10 particles with the Gaussian core exp(−4r²) in a periodic 2D cell

10 identical classical particles lie in a periodic cell of area 10, which is a 1 : 2 rectangle. They and their images interact by v(r) = exp(−4r²). Enclose e₀, the least value of the energy per particle e.

Bounds, including those on the frustration, are rounded outwards (lower ones down, upper ones up). Gaps come from the printed bounds.

The edges are 2.236, 4.472, and the wave exp(2πik·x) with indices (n₁ n₂) has k² = q/20, where q = 4n₁² + n₂². Take Ewald's split v = s + w with s = v and w = 0, as this Gaussian is narrow, and let a hat denote the Fourier transform. Then e = b + ½ Σ s(r) + ½ Σ m ŵ(k). The first sum is over a particle's partners and images, averaged over particles, and the second over k ≠ 0, with m = |Σ exp(2πik·x)|²/100. The constant is b = [ŵ(0) − w(0)]/2 = 0. Both sums are nonnegative, so e₀ ≥ 0.

A Bravais lattice fits if its reciprocal basis has integer indices with determinant ±10. The best found are:
basis | q | first three r (partners) | ½ Σ s | e, at most
(2 2) (0 5) | 20, 25 | 1 (2), 1.118 (4), 1.803 (4) | 0.03180 | 0.03180
(1 4) (2 −2) | 20, 20 | 1 (4), 1.414 (4), 2 (4) | 0.037302 | 0.03731
(2 1) (0 5) | 17, 25 | 0.922 (2), 1.118 (2), 1.265 (2) | 0.041805 | 0.0419
(2 0) (1 5) | 16, 29 | 0.894 (2), 1.204 (4), 1.746 (4) | 0.04683 | 0.0469
None of 304 numerical descents beats the first.

Following Delsarte and Yudin, move a function g(x) = Σ g_k cos(2πk·x)/10 from the first sum to the second. Both stay nonnegative if g lies below s summed over images and g_k ≥ −ŵ(k), and the bound rises by [g₀ − g(0)]/2. Linear programs find g, and Taylor bounds on boxes prove the inequality. Gaps are relative to the 0.0318 between b and the upper bound. The relaxed (dual) optimum can give an unused wave an impossible m ≤ −0.002, and the first with k² < 5.5 is named.
q up to | waves | lower bound | gap | violated | seconds
5 | 10 | 0.0089 | 72% | m(1 2) = −0.50 | 0.2
13 | 20 | 0.03005 | 5.5% | m(2 0) = −0.31 | 0.3
20 | 36 | 0.03062 | 3.7% | m(2 4) = −0.016 | 0.4
41 | 70 | 0.03091 | 2.8% | m(3 3) = −0.046 | 0.3
65 | 104 | 0.03121 | 1.9% | m(0 9) = −0.017 | 0.4
100 | 158 | 0.03123 | 1.8% | m(1 10) = −0.019 | 0.6
So 0.03123 ≤ e₀ ≤ 0.03180.

Some waves of the best certificate, with m averaged over those related by symmetry (uncertified; 0 means zero within the solvers' tolerance):
indices | number | q | k | g_k | m, relaxed | m, trial
(0 1) | 2 | 1 | 0.224 | 0.241 | 0 | 0
(0 2) | 2 | 4 | 0.447 | 0.135 | 0 | 0
(1 0) | 2 | 4 | 0.447 | 0.134 | 0 | 0
(1 1) | 4 | 5 | 0.500 | 0.108 | 0 | 0
(1 2) | 4 | 8 | 0.632 | 0.0565 | 0 | 0
(0 3) | 2 | 9 | 0.671 | 0.0417 | 0 | 0
(1 3) | 4 | 13 | 0.806 | 0.0141 | 0 | 0
(0 4) | 2 | 16 | 0.894 | 0.0018 | 0 | 0
(2 0) | 2 | 16 | 0.894 | 0 | 0.0031 | 0
(2 1) | 4 | 17 | 0.922 | 0.00034 | 0 | 0
(1 4) | 4 | 20 | 1.000 | 0 | 0.024 | 0
(2 2) | 4 | 20 | 1.000 | 0 | 0.46 | 0.50
(0 5) | 2 | 25 | 1.118 | 0 | 0.95 | 1
(2 3) | 4 | 25 | 1.118 | 0 | 0.55 | 0.50
(1 5) | 4 | 29 | 1.204 | 0.0015 | 0 | 0
(2 4) | 4 | 32 | 1.265 | 0.00327 | 0 | 0
Over all waves, and from unrounded values, the trial's ½ Σ (ŵ + g_k) m is under 1% of the gap, and its pairs' s − g is the rest.

The infinite triangular crystal has e = 0.029597. This cell provably frustrates it, by between 0.0016 and 0.0023 per particle.